A particle in a wavy disc with the harmonics 1, 3 and 5

A hard wall follows (1.25ρ cos t, ρ sin t), with ρ = 1 + 0.15 cos t − 0.05 cos 3t − 0.1 cos 5t. Bound the lowest eigenvalue λ of the continuum −∇² inside.

Bounds, including those on the sums u and v, are rounded outwards (lower ones down, upper ones up). Percentages come from the printed bounds.

The area is 1.271875π, so Faber–Krahn gives λ ≥ 4.546. In polar coordinates, these two sums solve −∇²ψ = k²ψ exactly, for k = 2.15 and 2.27:

u = J₀(2.15r) + 0.37 J₁(2.15r) cos θ + 0.36 J₂(2.15r) cos 2θ + 0.13 J₃(2.15r) cos 3θ + 0.42 J₄(2.15r) cos 4θ − 7.7 J₅(2.15r) cos 5θ + 8.5 J₆(2.15r) cos 6θ
v = J₀(2.27r) + 0.42 J₁(2.27r) cos θ + 0.22 J₂(2.27r) cos 2θ + 0.12 J₃(2.27r) cos 3θ + 0.28 J₄(2.27r) cos 4θ − 5.9 J₅(2.27r) cos 5θ + 7.1 J₆(2.27r) cos 6θ

Along the part of the wall that symmetry doesn't repeat, with each term rounded to four decimals and left out if that gives zero:

t | r, θ | u on the wall | v on the wall
0° | 1.250, 0.0° | −0.1369 + 0.1648 + 0.1686 + 0.0327 + 0.0393 − 0.2067 + 0.0535 = 0.1153 | −0.2002 + 0.1668 + 0.1056 + 0.0336 + 0.0311 − 0.2004 + 0.0600 = −0.0035
15° | 1.338, 12.1° | −0.2156 + 0.1387 + 0.1583 + 0.0301 + 0.0324 − 0.1366 + 0.0232 = 0.0305 | −0.2725 + 0.1334 + 0.0976 + 0.0305 + 0.0255 − 0.1317 + 0.0259 = −0.0913
30° | 1.451, 24.8° | −0.2976 + 0.0986 + 0.1134 + 0.0115 − 0.0099 + 0.2176 − 0.1017 = 0.0319 | −0.3427 + 0.0853 + 0.0683 + 0.0116 − 0.0077 + 0.2082 − 0.1129 = −0.0899
45° | 1.372, 38.7° | −0.2426 + 0.1033 + 0.0383 − 0.0171 − 0.0476 + 0.3003 − 0.0545 = 0.0801 | −0.2964 + 0.0968 + 0.0235 − 0.0173 − 0.0374 + 0.2889 − 0.0608 = −0.0027
60° | 1.148, 54.2° | −0.0326 + 0.1093 − 0.0501 − 0.0261 − 0.0238 − 0.0023 + 0.0274 = 0.0018 | −0.0997 + 0.1153 − 0.0319 − 0.0271 − 0.0190 − 0.0022 + 0.0309 = −0.0337
75° | 0.996, 71.5° | 0.1434 + 0.0662 − 0.1101 − 0.0163 + 0.0050 − 0.0743 + 0.0054 = 0.0193 | 0.0770 + 0.0729 − 0.0714 − 0.0171 + 0.0040 − 0.0730 + 0.0062 = −0.0014
90° | 1.000, 90.0° | 0.1383 − 0.1386 + 0.0185 − 0.0154 = 0.0028 | 0.0718 − 0.0899 + 0.0149 − 0.0175 = −0.0207
105° | 1.041, 108.5° | 0.0887 − 0.0646 − 0.1157 + 0.0181 + 0.0058 + 0.0912 + 0.0070 = 0.0305 | 0.0213 − 0.0704 − 0.0747 + 0.0190 + 0.0047 + 0.0895 + 0.0079 = −0.0027
120° | 0.988, 125.8° | 0.1530 − 0.1225 − 0.0431 + 0.0185 − 0.0142 + 0.0011 + 0.0118 = 0.0046 | 0.0868 − 0.1351 − 0.0280 + 0.0194 − 0.0114 + 0.0011 + 0.0134 = −0.0538
135° | 0.892, 141.3° | 0.2717 − 0.1678 + 0.0264 + 0.0066 − 0.0111 − 0.0433 − 0.0049 = 0.0776 | 0.2098 − 0.1886 + 0.0173 + 0.0070 − 0.0090 − 0.0428 − 0.0056 = −0.0119
150° | 0.934, 155.2° | 0.2189 − 0.1935 + 0.0828 − 0.0046 − 0.0023 − 0.0309 − 0.0090 = 0.0614 | 0.1548 − 0.2158 + 0.0541 − 0.0048 − 0.0019 − 0.0304 − 0.0102 = −0.0542
165° | 1.132, 167.9° | −0.0144 − 0.1856 + 0.1432 − 0.0214 + 0.0188 + 0.0655 + 0.0092 = 0.0153 | −0.0819 − 0.1969 + 0.0913 − 0.0222 + 0.0150 + 0.0639 + 0.0104 = −0.1204
180° | 1.250, 180.0° | −0.1369 − 0.1648 + 0.1686 − 0.0327 + 0.0393 + 0.2067 + 0.0535 = 0.1337 | −0.2002 − 0.1668 + 0.1056 − 0.0336 + 0.0311 + 0.2004 + 0.0600 = −0.0035

A fine grid with a bound on the second derivative proves u ≥ 0.0010 and v ≤ −0.0011 on the whole wall. As v(0) = 1, a nodal domain of v lies inside, so λ ≤ 2.27² = 5.1529. If u were negative somewhere inside, that nodal domain would have the level 2.15², and so by Faber–Krahn an area of at least 1.251π. For r ≤ 0.2, |Jₘ(x)| ≤ (x/2)ᵐ/m! gives u ≥ J₀(0.43) − 0.089 > 0. The remaining area 1.231875π is too small. So u is positive, and by Barta λ ≥ 2.15² = 4.6225. Linear programs for the coefficients, which must leave a margin for the gaps in the grid, give:

highest order | lower | upper | gap/upper | time
0 | 2.73 | 7.42 | 63% | 0.1 s
1 | 3.12 | 6.25 | 50% | 0.3 s
2 | 3.90 | 5.72 | 32% | 0.3 s
4 | 3.96 | 5.57 | 29% | 0.4 s
7 | 4.66 | 5.13 | 9.2% | 0.6 s
11 | 4.76 | 5.02 | 5.2% | 0.8 s
17 | 4.83 | 4.95 | 2.4% | 1.3 s

The best lower bound, 4.83, beats Faber–Krahn by 6.2%.